A moment bootstrap for the spinless t–V model on the tetrahelix at n = 1/3

Spinless fermions move on an infinite one-dimensional lattice. The bonds are of three types:
  α (first neighbours): j–(j+1), with t = 1, V = 2
  β (second neighbours): j–(j+2), with t = 0.5, V = 1
  γ (third neighbours): j–(j+3), with t = 0.5, V = 1
Each site has six bonds.

  H = Σ_bonds [−t T_ij + V n_i n_j],

with T_ij = c†_i c_j + h.c. and n_i = c†_i c_i. There are n = 1/3 fermions per site, and e is the ground-state energy per site. Which families of operators raise the lower bound on e most?

Bounds on e are rounded outwards (lower ones down, upper ones up). Gaps and percentages come from the rounded bounds.

For any operators O_a, the matrix ⟨O_a† O_b⟩ is positive semidefinite. The expectation values (moments) of a ground state averaged over the symmetries of H obey this. So the least energy of all symmetric moments that do, and that have the given density, is a lower bound, which a sum of squares certifies. The equation of motion
  [c_3, H] = −0.5 [c_0 + c_1 + c_5 + c_6] − [c_2 + c_4] + [n_0 + n_1 + n_5 + n_6] c_3 + 2 [n_2 + n_4] c_3
suggests which O to try.

Positive density matrices on single bonds, kept throughout, give e ≥ −1.33334. At that optimum the amplitudes g = ⟨c†_i c_j⟩ around a site have Σg² = 6 × 0.3333² ≈ 0.667, above Pauli's limit ⟨n⟩(1 − ⟨n⟩) = 0.333 × 0.667 ≈ 0.222. Operators are taken from windows: those of radius 0 to 3, counted in bonds, around the sites 0 1 2 3 4 5 hold 6, 12, 18 and 24 sites. Taking as O every c_i and c†_i in the largest window gives −0.69233. With windows of radius 0, 1, 2 and 3 this bound is −0.74446, −0.70204, −0.69482 and −0.69233.

Upper bounds come from trial states. Uncorrelated sites, filled at random, have energy 4/9. A Hartree–Fock state with about equal densities on all sites gives e ≤ −0.41569. Matrix-product states of bond dimension 16, 40 and 100 give e ≤ −0.42473, −0.42501 and −0.42504. A gap is the distance from a lower bound to −0.42504, relative to the energy 4/9 + 0.42504 ≈ 0.86948 gained over the uncorrelated sites.

Each round now tries every remaining family and keeps the best. One-site operators fill the window of radius 2, and the others that of radius 1, which has 30 bonds. Here a pair i, j is a bond; l is two bonds from i; ñ_i = n_i − ½. Adjoints are included. The 6-site ρ is the density matrix of the sites 0 1 2 3 4 5. A ground state also has ⟨[H, O]⟩ = 0, which is tried for number-conserving O of low degree whose equation needs no new moments. Each entry is the rise of the rounded lower bound, in percent of the distance 0.26729 from −0.69233 to the upper bound, and 0 stands for anything under 0.05.
family | new moments at first | round 1 | round 2 | round 3
{n_i, c†_i c_j} | 144 | 86.0 | 0.1 | 0
c_i c_j | 56 | 77.1 | 0.3 | 0.2
ñ_i c_j | 248 | 93.7 | kept | kept
c†_i c_l | 66 | 0 | 0 | 0
c_i c_l | 41 | 0 | 0 | 0
ñ_i c_l | 186 | 11.5 | 2.7 | kept
6-site ρ | 198 | 89.3 | 1.8 | 0.7
⟨[H, O]⟩ = 0 | 0 | no equations | no equations | no equations
Most of what 6-site ρ offered in round 1 is also supplied by ñ_i c_j. Most of what {n_i, c†_i c_j} offered in round 1 is also supplied by ñ_i c_j.

In the ladder each row adds to those above it. The last columns are some uncertified means at one optimum. Sums and limits use their unrounded values.
added | moments | largest matrix | seconds for this solve alone | lower bound | gap | T_ij on α | T_ij on β | n_i n_j on β | T_ij on γ | n_i n_j on γ | Σg² | Pauli's limit
bonds only | 7 | 2 | <0.1 | −1.33334 | 104% | 0.667 | 0.667 | 0.000 | 0.667 | 0.000 | 0.667 | 0.222
c_i | 27 | 24 | <0.1 | −0.69233 | 31% | 0.552 | 0.279 | 0.000 | 0.002 | 0.000 | 0.191 | 0.222
ñ_i c_j | 275 | 84 | 0.4 | −0.44183 | 1.9% | 0.520 | 0.273 | 0.101 | 0.045 | 0.086 | 0.173 | 0.222
ñ_i c_l | 572 | 126 | 2 | −0.43456 | 1.1% | 0.535 | 0.274 | 0.101 | 0.020 | 0.097 | 0.180 | 0.222
6-site ρ | 712 | 126 | 1 | −0.43272 | 0.88% | 0.542 | 0.274 | 0.099 | 0.007 | 0.100 | 0.184 | 0.222
all the others at once | 979 | 126 | 3 | −0.43196 | 0.80% | 0.545 | 0.275 | 0.098 | 0.005 | 0.102 | 0.186 | 0.222

From the bound −0.43272 after round 3, leaving out c_i costs 0.01464; ñ_i c_j costs 0.01384; ñ_i c_l costs 0.00430; 6-site ρ costs 0.00184.

The gap 0.00692 of the best bound splits among the terms of H by the difference of their uncertified means:
term | coefficient per site | mean in the bound | in the best trial state | part of the gap
T_ij on α bonds | −1 | 0.54453 | 0.54446 | 0.00007
n_i n_j on α bonds | 2 | 0.02621 | 0.02665 | 0.00088
T_ij on β bonds | −0.5 | 0.27511 | 0.27195 | 0.00158
n_i n_j on β bonds | 1 | 0.09785 | 0.09939 | 0.00154
T_ij on γ bonds | −0.5 | 0.00479 | 0.00228 | 0.00126
n_i n_j on γ bonds | 1 | 0.10225 | 0.10385 | 0.00160
These approximate parts add up to 0.00693.

Result: −0.43196 ≤ e ≤ −0.42504, a gap of 0.80%. The best mean-field energy found, −0.41569, is too high by 0.00935 to 0.01627.